Positive kernels for the spin-1 chain with Ising couplings (1/2)^(r − 1), a transverse field and single-ion anisotropy

Each site n ∈ ℤ has a spin Sₙ of length 1 (ħ = 1), and

H = Σₙ Σᵣ J(r) SˣₙSˣₙ₊ᵣ + Σₙ [−0.5 Sᶻₙ + (Sᶻₙ)²],

with J(r) = (1/2)^(r − 1) for every r ≥ 1. Bound the ground-state energy per site, e, with no cut-off on the range.

Bounds are rounded outwards (lower ones down, upper ones up), and each term of a lower bound is rounded down. Gaps and percentages come from the printed numbers.

For a block of ℓ adjacent spins with total spin T, let Q(ℓ) = (Tˣ)² ≥ 0. Summed over positions, it holds each pair at distance r < ℓ with weight 2(ℓ − r), and each (Sˣₙ)² with weight ℓ. Since J = 1, 1/2, 1/4, 1/8, 1/16, 1/32, … is convex, the numbers a(ℓ) = [J(ℓ − 1) − 2J(ℓ) + J(ℓ + 1)]/2 are positive: a(4) = 1/32, a(5) = 1/64, a(6) = 1/128, a(7) = 1/256, …. Per site, the sum of a(ℓ)Q(ℓ) over ℓ ≥ 4 is ½G(0) (Sˣₙ)² + Σᵣ G(r) SˣₙSˣₙ₊ᵣ, where G equals J for r ≥ 3 and continues inwards along a straight line, G(2) = 3/8, G(1) = 1/2 and G(0) = 5/8. G is called a positive kernel because this operator is nonnegative.

Taking that operator out of H leaves J − G = 1/2 at r = 1 and 1/8 at r = 2, the short-range terms, and the self-energy −(5/16) (Sˣₙ)². This is the sum of the translates of

K = (1/4) (Sˣ₁Sˣ₂ + Sˣ₂Sˣ₃) + (1/8) Sˣ₁Sˣ₃ − (1/6) (Sᶻ₁ + Sᶻ₂ + Sᶻ₃) + (1/3) [(Sᶻ₁)² + (Sᶻ₂)² + (Sᶻ₃)²] − (5/48) [(Sˣ₁)² + (Sˣ₂)² + (Sˣ₃)²],

and so at least K's lowest level per site. The sectors of K begin at −0.362 for even parity of the number of steps down from all spins up and −0.4568 for odd. So e ≥ −0.4568.

A matrix-product state of bond dimension 24, with blocks of over 49 spins bounded piecewise by Cauchy–Schwarz, gives e ≤ −0.314. It has ⟨Q(4)⟩ = 0.71, ⟨Q(5)⟩ = 1.55, ⟨Q(6)⟩ = 1.00, ⟨Q(7)⟩ = 1.83 and ⟨Q(12)⟩ = 1.85. Its Σ a(ℓ)⟨Q(ℓ)⟩ over 4 ≤ ℓ ≤ 49 is 0.0677, which is 47% of the gap from −0.314 down to −0.4568.

Using only blocks with ℓ ≥ 6 gives G(0), …, G(4) ≈ 0.2188, 0.1875, 0.15625, 0.1250, 0.0938, so J − G ≈ 0.8125, 0.3438, 0.1250, 0.0312. Sharing each remaining term unevenly among its copies on five spins gives

K = 0.18 Sˣ₁Sˣ₂ + 0.22 Sˣ₂Sˣ₃ + 0.2325 Sˣ₃Sˣ₄ + 0.18 Sˣ₄Sˣ₅ + 0.14 Sˣ₁Sˣ₃ + 0.0638 Sˣ₂Sˣ₄ + 0.14 Sˣ₃Sˣ₅ + 0.0625 Sˣ₁Sˣ₄ + 0.0625 Sˣ₂Sˣ₅ + 0.0312 Sˣ₁Sˣ₅ − 0.08 Sᶻ₁ − 0.06 Sᶻ₂ − 0.22 Sᶻ₃ − 0.06 Sᶻ₄ − 0.08 Sᶻ₅ + 0.04 (Sᶻ₁)² + 0.4 (Sᶻ₂)² + 0.12 (Sᶻ₃)² + 0.4 (Sᶻ₄)² + 0.04 (Sᶻ₅)² − 0.18 (Sˣ₁)² + 0.36 (Sˣ₂)² − 0.4694 (Sˣ₃)² + 0.36 (Sˣ₄)² − 0.18 (Sˣ₅)².

The sectors of K begin at −0.344 for even parity and −0.3478 for odd. So e ≥ −0.3478 − 0.0003 (rounding of the couplings) = −0.3481.

Below, couplings that fit in a cluster are bounded by minimizing over density matrices with equal left and right marginals. The longer ones are each set to their least value, −J(r), or absorbed in a kernel that equals J at those distances. It is the straight line, or an optimized one that may hold any squares of weighted sums of 25 adjacent spins. A gap is the distance to −0.314 as a fraction of that bound's depth below the infinite-temperature energy of 2/3.

spins | ΣJ beyond the cluster | bond by bond | gap | straight line | gap | optimized | gap | its time
3 | 0.50 | −0.875 | 57% | −0.427 | 12% | −0.395 | 8.3% | 0.08 s
4 | 0.25 | −0.647 | 34% | −0.383 | 7.0% | −0.364 | 5.1% | 0.1 s
5 | 0.13 | −0.449 | 14% | −0.344 | 3.1% | −0.332 | 1.8% | 3 s

Altogether −0.332 ≤ e ≤ −0.314. The lower bound comes from the table's optimized entry for five spins, by a separate certificate that is not printed. On five spins the optimized kernel leaves a gap of 0.018, 7.5 times smaller than the 0.135 from bounding far bonds one by one. The kernels there, and the uncertified means of SˣₙSˣₙ₊ᵣ, are:

r | J | straight-line G | optimized G | mean with the optimized G | in the trial state
0 | – | 0.219 | 0.135 | – | –
1 | 1.0 | 0.188 | 0.103 | −0.678 | −0.775
2 | 0.50 | 0.156 | 0.075 | 0.554 | 0.711
3 | 0.25 | 0.125 | 0.066 | −0.542 | −0.703
4 | 0.13 | 0.094 | 0.069 | 0.522 | 0.695